What does it cost to align the spins of Fm⁶⁶⁺?

Fm⁶⁶⁺ (selenium-like fermium) has 34 electrons and a fixed nucleus, with H = Σᵢ(−½∇ᵢ² − 100/rᵢ) + W (continuum, nonrelativistic, atomic units), where W sums 1/rᵢⱼ over 561 pairs. Bound the lowest energy E(S) at total spin S = 0, 3, 5, 8, 10, 12, 13, 16 and 17, and compare it with the ground state's, E₀.

Bounds, including those on the percentage cost of full polarization, are rounded outwards (lower ones down, upper ones up). Gaps and percentages come from the printed numbers.

The Hartree–Fock determinant [Ar] 3d¹⁰ 4s² 4p⁴ ³P gives E₀ ≤ −27485. A multiplet of spin S or more has a component with 17 + S electrons up and 17 − S down, which fill levels separately. Without W, shell n holds n² of each at −5000/n²:

S | up, by shell | down, by shell | Σ 1/(2n²) | E(S) ≥
0 | 1 + 4 + 9 + 3 | 1 + 4 + 9 + 3 | 51/16 | −31875
3 | 1 + 4 + 9 + 6 | 1 + 4 + 9 | 51/16 | −31875
5 | 1 + 4 + 9 + 8 | 1 + 4 + 7 | 113/36 | −31389
8 | 1 + 4 + 9 + 11 | 1 + 4 + 4 | 883/288 | −30660
10 | 1 + 4 + 9 + 13 | 1 + 4 + 2 | 869/288 | −30174
12 | 1 + 4 + 9 + 15 | 1 + 4 | 95/32 | −29688
13 | 1 + 4 + 9 + 16 | 1 + 3 | 23/8 | −28750
16 | 1 + 4 + 9 + 16 + 3 | 1 | 64/25 | −25600
17 | 1 + 4 + 9 + 16 + 4 | 0 | 52/25 | −20800

This already excludes S ≥ 16 for the ground state. Smearing the 34 electrons to Gaussians of width s lowers their repulsion, and their difference from a screening charge (charges q shaped like exp(−r²/a²)) has a positive Coulomb energy. Dropping that square gives Onsager's inequality W ≥ Σᵢu(rᵢ) − D, with u(r) = maxₛ[Σq erf(r/√(a² + s²))/r − 1/(√(2π)s)] and D = ΣΣqq′/√(π(a² + a′²)). That leaves independent electrons, whose lowest levels we add up. In −½∇² − 100/r + u with no condition on the spin, (q, a) = (1.6, 0.014), (6.3, 0.041), (17.6, 0.11), (8.4, 0.24) gives D ≤ 4254.94 and, per electron, the lower bounds 1s² −4577.05, 2s² −939.29, 2p⁶ −918.45, 3s² −349.75, 3p⁶ −339.70, 3d¹⁰ −321.05, 4s² −177.67, 4p⁴ −172.99, so E₀ ≥ −23538.88 − 4254.94 ≥ −27794.

Refitting the screening for each S, and taking a determinant of that spin, brackets each excitation energy:

S | determinant | E(S) ≤ | E(S) ≥ | E(S) − E₀
0 | [Ar] 3d¹⁰ 4s² 4p⁴ | −27485 | −27794 | 0 to 309
3 | [Ar] 3d¹⁰ 4s 4p³ 4d² | −27465 | −27773 | 0 to 329
5 | [Ar] 3d⁸ 4s 4p³ 4d⁴ | −27160 | −27457 | 28 to 634
8 | [Ar] 3d⁵ 4s 4p³ 4d⁵ 4f² | −26672 | −26951 | 534 to 1122
10 | [Ne] 3s² 3p⁴ 3d⁵ 4s 4p³ 4d⁵ 4f⁴ | −26302 | −26568 | 917 to 1492
12 | [Ne] 3s 3p³ 3d⁵ 4s 4p³ 4d⁵ 4f⁶ | −25922 | −26173 | 1312 to 1872
13 | 1s² 2s² 2p⁵ 3s 3p³ 3d⁵ 4s 4p³ 4d⁵ 4f⁷ | −25145 | −25382 | 2103 to 2649
16 | 1s² 2s 2p³ 3s 3p³ 3d⁵ 4s 4p³ 4d⁵ 4f⁷ 5s 5p² | −22582 | −22767 | 4718 to 5212
17 | 1s 2s 2p³ 3s 3p³ 3d⁵ 4s 4p³ 4d⁵ 4f⁷ 5s 5p³ | −18029 | −18176 | 9309 to 9765

Here are the certificates for four of these rows. For S = 3, (q, a) = (1.6, 0.014), (5.4, 0.04), (16.6, 0.1), (10.4, 0.23) and D ≤ 4246.36 (the unrounded sum of self-energies near 72.9, 291, 1099, 188 and cross terms near 230, 297, 81.5, 939, 271, 777). For S = 5, (q, a) = (1.6, 0.014), (5.8, 0.041), (14.3, 0.1), (12.2, 0.23) and D ≤ 4059.81 (the unrounded sum of self-energies near 72.9, 327, 816, 258 and cross terms near 242, 256, 95.6, 866, 342, 785). For S = 12, (q, a) = (1.6, 0.014), (5.8, 0.041), (8.5, 0.092), (17.9, 0.22) and D ≤ 3643.55 (the unrounded sum of self-energies near 72.9, 327, 313, 581 and cross terms near 242, 165, 147, 552, 523, 720). For S = 17, (q, a) = (1.7, 0.023), (5.5, 0.064), (15.5, 0.16), (11.2, 0.32) and D ≤ 2718.89 (the unrounded sum of self-energies near 50.1, 189, 599, 156 and cross terms near 155, 184, 67.0, 558, 213, 548). Lower bounds on the filled levels:

subshell | S = 3 | S = 5 | S = 12 | S = 17
1s | 1↑ 1↓ −4579.22 | 1↑ 1↓ −4588.71 | 1↑ 1↓ −4613.33 | 1↑ −4723.31
2s | 1↑ 1↓ −939.49 | 1↑ 1↓ −947.60 | 1↑ 1↓ −967.86 | 1↑ −1022.27
2p | 3↑ 3↓ −918.95 | 3↑ 3↓ −927.39 | 3↑ 3↓ −948.81 | 3↑ −1011.78
3s | 1↑ 1↓ −349.93 | 1↑ 1↓ −354.34 | 1↑ −364.39 | 1↑ −386.06
3p | 3↑ 3↓ −339.89 | 3↑ 3↓ −344.65 | 3↑ −355.59 | 3↑ −379.80
3d | 5↑ 5↓ −321.04 | 5↑ 3↓ −326.67 | 5↑ −339.90 | 5↑ −367.52
4s | 1↑ −177.58 | 1↑ −179.29 | 1↑ −182.79 | 1↑ −191.47
4p | 3↑ −172.91 | 3↑ −174.72 | 3↑ −178.48 | 3↑ −187.96
4d | 2↑ −164.56 | 4↑ −166.59 | 5↑ −170.90 | 5↑ −181.20
4f | empty | empty | 6↑ −161.78 | 7↑ −171.83
5s | empty | empty | empty | 1↑ −113.51
5p | empty | empty | empty | 3↑ −111.58

So E(3) ≥ −23526.15 − 4246.36 ≥ −27773, E(5) ≥ −23396.71 − 4059.81 ≥ −27457, E(12) ≥ −22529.31 − 3643.55 ≥ −26173 and E(17) ≥ −15456.39 − 2718.89 ≥ −18176. As −27457 > −27485, every ground state of Fm⁶⁶⁺ has S ≤ 4. S = 3 is not excluded: its determinant is 20 above the best one, but its gap is 308. Between neighbouring rows the bounds prove E(3) < E(5), E(5) < E(8), E(8) < E(10), E(10) < E(12), E(12) < E(13), E(13) < E(16) and E(16) < E(17).

Each gap, split by evaluating the steps in the determinant, against its exchange energy X (uncertified):

S | gap | smearing loss | dropped square | the rest | X | gap/X
0 | 309 | 137 | 171 | 1 | 330 | 0.94
3 | 308 | 136 | 169 | 3 | 333 | 0.92
5 | 297 | 132 | 163 | 2 | 325 | 0.91
8 | 279 | 122 | 155 | 2 | 318 | 0.88
10 | 266 | 116 | 148 | 2 | 317 | 0.84
12 | 251 | 108 | 142 | 1 | 320 | 0.78
13 | 237 | 102 | 133 | 2 | 312 | 0.76
16 | 185 | 77 | 106 | 2 | 288 | 0.64
17 | 147 | 55 | 90 | 2 | 263 | 0.56

From S = 0 to 17 the antiparallel pairs, which no Fermi hole keeps apart, go from 289 to 0, and the smearing loss from 42% to 21% of X. Full polarization costs between 33.8% and 35.2% of the total binding energy.